Is there a gap in a qubit chain with the moves 0001 ↔ 0100, 0010 ↔ 1000 and 0101 ↔ 1010?

Each site of an infinite chain has the states |0⟩, |1⟩, and H = Σhᵢ, where hᵢ acts on 4 consecutive sites as P₁ + P₂ + P₃ + 2P₄, with orthogonal projectors on
P₁: 3|0001⟩ − 2|0100⟩
P₂: 2|0010⟩ − 3|1000⟩
P₃: 2|0101⟩ − |1010⟩
P₄: the span of |0111⟩, |1111⟩
Bound Δ, the infimum of the positive spectrum over all finite defects and domain walls between zero-energy states.

All bounds are rounded outwards (lower ones down, upper ones up). The percentage width comes from the printed bounds, as does the percentage after “at least”, which is rounded down.

The moves conserve the count N(1). Up to period 3, the repeating patterns on which no term acts are 0 and 011.

Upper bounds. H maps a finite defect in such patterns only to other shapes and positions of it, and any positive level among these is at least Δ (z is the Bloch phase per step, tried at ±1). A search of hundreds of defects for low levels gave these examples:
- …101101 0 101101…, …011011 1010 011011…, …110110 0101 110110… and …011011 10001 110110… form a closed class, which travels in steps of 3. On it 65H = [[130−26z−26z⁻¹,−26,−26,0], [−26,163,0,−30], [−26,0,202,−30], [0,−30,−30,350]]. At z = 1 the lowest level is at most 1.007.
- …000 1 000… only hops, in steps of 2. On it 13H = 26 − 12z − 12z⁻¹. At z = 1 this is 2/13.

On 5 sites, h₁+h₂ splits the strings on which it acts into connected classes:
00001 00100 10000: [[9,−6,0], [−6,8,−6], [0,−6,9]]/13, eigenvalues 0, 9/13, 17/13
00010 01000: [[13,−12], [−12,13]]/13, eigenvalues 1/13, 25/13
00011 01001 (and 1 more with this spectrum): [[9,−6], [−6,4]]/13, eigenvalues 0, 1
00101 01010 10001 10100: [[72,−26,−30,0], [−26,65,0,−26], [−30,0,90,−30], [0,−26,−30,33]]/65, characteristic polynomial 4225x⁴ − 16900x³ + 21349x² − 8898x + 324, eigenvalues 0.0402, 0.840, 1.16, 1.96
00111 (and 3 more with this spectrum): 2
01011 10101 11010: [[4,−2,0], [−2,5,−2], [0,−2,1]]/5, eigenvalues 0, 3/5, 7/5
01111 (and 1 more with this spectrum): 4

On 7 sites, h₁+h₂+h₃+h₄ has these lowest classes:
0000011 0001001 0001100 0100001 0100100 0110000 (and 1 more with this spectrum): [[9,−6,0,0,0,0], [−6,17,0,−12,0,0], [0,0,9,0,−6,0], [0,−12,0,22,−6,0], [0,0,−6,−6,12,−6], [0,0,0,0,−6,9]]/13, eigenvalues 0.0205, 0.301, 9/13, 0.924, …
0000111 0010011 1000011 1001001 1100001 1100100 1110000: [[35,−6,0,0,0,0,0], [−6,8,−6,0,0,0,0], [0,−6,18,−6,0,0,0], [0,0,−6,8,−6,0,0], [0,0,0,−6,18,−6,0], [0,0,0,0,−6,8,−6], [0,0,0,0,0,−6,9]]/13, eigenvalues 0.0236, 0.201, 0.479, 1.00, …
the 9 strings connected to 0001101: eigenvalues 0.0378, 0.213, 0.474, 0.696, …
0101101 1001011 1010101 1011010 1100011 1101001: [[52,0,−26,0,0,0], [0,72,−26,0,−30,0], [−26,−26,130,−26,0,−26], [0,0,−26,13,0,0], [0,−30,0,0,90,−30], [0,0,−26,0,−30,33]]/65, eigenvalues 0.0200, 0.232, 0.712, 0.893, …
0101110 1010110 1100101 1101010 1110001 1110100: [[182,−26,0,0,0,0], [−26,65,0,−26,0,0], [0,0,72,−26,−30,0], [0,−26,−26,78,0,−26], [0,0,−30,0,90,−30], [0,0,0,−26,−30,33]]/65, eigenvalues 0.0444, 0.704, 0.902, 1.44, …

Lower bounds. Let εₘ be the least nonzero level of m consecutive terms with open ends. Terms more than 3 apart commute, so their products are ≥ 0, and ‖h‖ ≤ 2. Squaring the block and adding its translates, as Knabe did, then gives Δ ≥ (mεₘ − 3² × 2)/(m − 3), which no length below makes positive. More flexibly, a semidefinite program makes Σᵢⱼhᵢhⱼ/(m − |i − j|) − γΣhᵢ/m + Y⊗1 − 1⊗Y ≥ 0 on the block, where Y acts on the excited states of m − 1 terms, within each class of strings that they connect. Over all translates Y cancels and only distant products are missing, so H² ≥ γH and Δ ≥ γ.
m | largest matrix | εₘ ≥ | in the class of | unknowns in Y | γ | seconds
4 | 12 | 0.0200 | 0101101 | 104 | fails (≈ −0.94) | 0.07
5 | 20 | 0.0232 | 01011101 | 371 | fails (≈ −0.32) | 0.1
6 | 35 | 0.0446 | 000110111 | 1220 | 0.0265 | 1
7 | 60 | 0.0739 | 0000000011 | 4265 | 0.1468 | 17
8 | 120 | 0.0902 | 00000000001 | – | not run | 0.2
9 | 207 | 0.0971 | 010111101101 | – | not run | 0.4

What mattered at m = 6. Each version of that inequality is limited by a worst block state (uncertified), whose products at distance 0, 1, … add up to about the best γ, in units of its energy. With Y = 0 it has ≈0, ≈0, 40, ≈0, ≈0, 60% of its energy on successive terms (averaged over degenerate states), whereas Y forces equal shares.
version | % of its energy in the leading parts of h | products by distance | γ
Y = 0 | P₂: 60, P₄: 40 | 1.396, ≈0, ≈0, −2.302, ≈0, ≈0 | none
no products beyond distance 3 | P₂: 44, P₁: 44, P₄: 12 | 1.122, −0.172, −0.822, −0.616 | none
full | P₂: 43, P₁: 42, P₄: 15 | 1.1468, −0.2934, −0.4861, −0.5007, 0.0741, 0.0859 | 0.0265

So 0.1468 ≤ Δ ≤ 2/13, a width of 4.6% of the upper bound. The level ε₉ ≤ 0.0972, with <1, <1, ≈0, 8, <1, 3, 44, <1, 45% of its energy on successive terms, lies at least 33% below Δ: the ends put it inside the bulk gap.